A Delsarte–Yudin test of orthogonal simplices with 2, 3 and 3 vertices as a ground state of 1/r⁴ on S⁴

N = 8 classical particles lie on the unit sphere in ℝ⁵, and r is the chord between two. The energy E sums 1/r⁴ over all 28 pairs, and E₀ is its minimum. The candidate is the vertices of regular simplices of 2, 3 and 3 points, centred at 0 in mutually orthogonal subspaces.

Bounds are rounded outwards (lower ones down, upper ones up). Unlike other decimals, differences from a bound (also as percentages) use its printed value.

The simplices contain 1 pair with inner product −1 and 6 pairs with inner product −1/2, and the other 21 pairs are orthogonal.

With t = x·y = 1 − r²/2, a pair has f(t) = 1/(2 − 2t)². The zonal polynomials of S⁴ are P₁ = t, P₂ = (5t² − 1)/4, P₃ = (7t³ − 3t)/4, P₄ = (21t⁴ − 14t² + 1)/8, … Decimals are calculated from unrounded values, and then rounded.
t | partners n (mean) | f | P₂ | P₃ | P₄
−1 | 1/4 | 1/16 | 1 | −1 | 1
−1/2 | 3/2 | 1/9 | 1/16 | 5/32 | −19/128
0 | 21/4 | 1/4 | −1/4 | 0 | 1/8
So E/N = ½ Σ n f = 287/384. The candidate's structure factors S_k = 1 + Σ n P_k are S₁ = 0, S₂ = 1/32, S₃ = 63/64, S₄ = 431/256, so it's a 1-design. Any configuration's S_k are sums of squares, and for h = Σ c_k P_k,
2E/N = 8c₀ − h(1) + Σ n (f − h) + Σ_(k≥1) c_k S_k.
A bound needs h ≤ f and c₁, c₂, … ≥ 0.

Interpolating f at its own −1, −1/2, −1/2, 0, 0 gives Newton coefficients 1/16, 7/72, 11/108, 17/108, 23/108, and h = 6121/15120 + (3/4) P₁ + (1069/1620) P₂ + (1/3) P₃ + (46/567) P₄. It proves E₀/N ≥ 0.5047, and misses the candidate by (c₂S₂ + c₃S₃ + c₄S₄)/2 ≈ 0.243.

In an ideal 2-design, the 7 partners would have Σt = −1, Σt² = 3/5. Radau quadrature puts them at −1 and the root of 15t + 1, with weights 0.57, 6.43. The divided differences of f at −1, −1/15, −1/15 are
order 0: 1/16, 225/1024, 225/1024
order 1: 345/2048, 3375/8192
order 2: 4275/16384
Newton's products expand as
t + 1 = 1 + P₁
(t + 1)(t + 1/15) = 4/15 + (16/15) P₁ + (4/5) P₂
So h = 1231/4096 + (915/2048) P₁ + (855/4096) P₂. The slack f − h = (225/16384)(t + 1)(t + 1/15)²(27 − 19t)/(1 − t)² is nonnegative on [−1, 1). Hence E₀/N ≥ (8c₀ − h(1))/2 = (8 × 1231/4096 − 979/1024)/2, and
0.7241 ≤ E₀/N ≤ 0.7474.

These bounds differ by 0.0233, which is 3.1% of the upper bound. Of the slack, 67.4% comes from t = −1/2, 18.6% from t = 0 and 14.0% from S₂. The candidate is not a ground state: numerical descent reaches a verified E/N ≤ 0.7461, which is below the candidate's E/N by 0.0013, or 5.6% of the gap. So 0.7241 ≤ E₀/N ≤ 0.7461.

Lower degrees give 0.669 (degree 1, contacts at −0.143).